Spectral gap of a quantum graph with 14 vertices and 22 wires

The wires are AB, AJ, AL, BC, BD, BF, CF, DE, EG, GH, GJ, JL, KM, LM, MN of length 1; CD, CK, EH, FI, HI, HK, IJ of length 2. The Hamiltonian is −d²/dx², with ψ continuous and outgoing slopes that add up to zero at each vertex, so λ₁ = 0. Bound the gap λ₂. Which wire's length matters most?

Bounds are rounded outwards (lower ones down, upper ones up). Percentages and ratios come from the printed bounds.

Cutting MN disconnects the graph, so rearrangement compares it only with an interval of the same length 29 (Nicaise): λ₂ ≥ π²/841 ≥ 0.0117.

From above, take ψ linear on each wire, with A = 1, B = −4, C = −4, D = −5, E = −3, F = −5, G = 0, H = 0, I = −3, J = 2, K = 6, L = 5, M = 10, N = 12.

wire | ℓ | ∫ψ′² | ∫ψ | ∫ψ²
AB | 1 | 25 | −3/2 | 13/3
AJ | 1 | 1 | 3/2 | 7/3
AL | 1 | 16 | 3 | 31/3
BC | 1 | 0 | −4 | 16
BD | 1 | 1 | −9/2 | 61/3
BF | 1 | 1 | −9/2 | 61/3
CD | 2 | 1/2 | −9 | 122/3
CF | 1 | 1 | −9/2 | 61/3
CK | 2 | 50 | 2 | 56/3
DE | 1 | 4 | −4 | 49/3
EG | 1 | 9 | −3/2 | 3
EH | 2 | 9/2 | −3 | 6
FI | 2 | 2 | −8 | 98/3
GH | 1 | 0 | 0 | 0
GJ | 1 | 4 | 1 | 4/3
HI | 2 | 9/2 | −3 | 6
HK | 2 | 18 | 6 | 24
IJ | 2 | 25/2 | −1 | 14/3
JL | 1 | 9 | 7/2 | 13
KM | 1 | 16 | 8 | 196/3
LM | 1 | 25 | 15/2 | 175/3
MN | 1 | 4 | 11 | 364/3
all | 29 | 208 | −5 | 1516/3

With its mean removed, λ₂ ≤ 208/(1516/3 − (−5)²/29) = 18096/43889 ≤ 0.4124.

On all such functions, ∫ψ′² − 0.39∫ψ² has the diagonal (2.61, 3.48, 2.22, 1.98, 1.98, 1.98, 2.61, 1.59, 0.72, 2.85, 1.35, 2.61, 2.61, 0.87) and the off-diagonals −1.065 for ℓ = 1 and −0.63 for ℓ = 2. Of its pivots 2.61, 3.05, 1.85, 1.06, 0.914, −2.22, 2.18, 0.648, 0.786, 1.84, 1.36, 1.35, 1.40, 0.058, one is negative, so these functions' gap exceeds 0.39. The rest of a general ψ vanishes at the vertices, adds its energy without a cross term, and costs at least π²/4. By Cauchy–Schwarz, 1/λ₂ ≤ 1/0.39 + 4/π², so λ₂ ≥ 0.3367. Dividing the wires into equal elements, the same two arguments give:

length | nodes | lower | upper | width/upper | time
1 | 21 | 0.383 | 0.400 | 4.3% | 2 ms
1/2 | 50 | 0.3861 | 0.3900 | 1.0% | 2 ms
1/4 | 108 | 0.38665 | 0.38761 | 0.25% | 7 ms
1/8 | 224 | 0.38678 | 0.38703 | 0.065% | 30 ms

On a wire of length ℓ, a solution of energy k² is fixed by its end values, which allows an exact count. The number of levels below k² is Σ⌊kℓ/π⌋ plus the number of negative Gaussian pivots of the vertex matrix with diagonal Σ cot kℓ and off-diagonals −1/sin kℓ.

Here every kℓ is below π, so only the pivots count.

k | pivots, A to N | count
0.62195 | 4.18, 4.88, 2.86, 1.56, 1.24, −5.47, 3.41, 0.711, 0.964, 1.95, 2.02, 1.95, 2.11, 4.4×10⁻⁵ | 1
0.62196 | 4.18, 4.88, 2.86, 1.56, 1.24, −5.48, 3.41, 0.711, 0.964, 1.95, 2.02, 1.95, 2.11, −3.7×10⁻⁵ | 2

The count alone gives 0.386821 ≤ λ₂ ≤ 0.386835, and its lower bound is 33 times the first one.

Shortening a wire cannot lower λ₂. Here each in turn loses a length of 1/2.

wire | trial ψ at its vertices | new λ₂ ≥ | new λ₂ ≤ | change of midpoint
CK | −4, 6 | 0.41274 | 0.41275 | +6.7%
HK | 0, 6 | 0.39653 | 0.39654 | +2.5%
AB | 1, −4 | 0.40126 | 0.40127 | +3.7%
IJ | −3, 2 | 0.39162 | 0.39164 | +1.2%
LM | 5, 10 | 0.40210 | 0.40211 | +3.9%
AL | 1, 5 | 0.40692 | 0.40693 | +5.2%
KM | 6, 10 | 0.40291 | 0.40292 | +4.2%
EG | −3, 0 | 0.39303 | 0.39304 | +1.6%
EH | −3, 0 | 0.38950 | 0.38951 | +0.69%
HI | 0, −3 | 0.38961 | 0.38962 | +0.72%
JL | 2, 5 | 0.39709 | 0.39710 | +2.7%
DE | −5, −3 | 0.39365 | 0.39366 | +1.8%
FI | −5, −3 | 0.39508 | 0.39509 | +2.1%
GJ | 0, 2 | 0.38960 | 0.38961 | +0.72%
MN | 10, 12 | 0.40265 | 0.40266 | +4.1%
AJ | 1, 2 | 0.38815 | 0.38816 | +0.34%
BD | −4, −5 | 0.39357 | 0.39358 | +1.7%
BF | −4, −5 | 0.39448 | 0.39450 | +2.0%
CD | −4, −5 | 0.39383 | 0.39384 | +1.8%
CF | −4, −5 | 0.39485 | 0.39486 | +2.1%
BC | −4, −4 | 0.39094 | 0.39095 | +1.1%
GH | 0, 0 | 0.38714 | 0.38715 | +0.08%

Among these, the largest rise is 6.7%, for CK.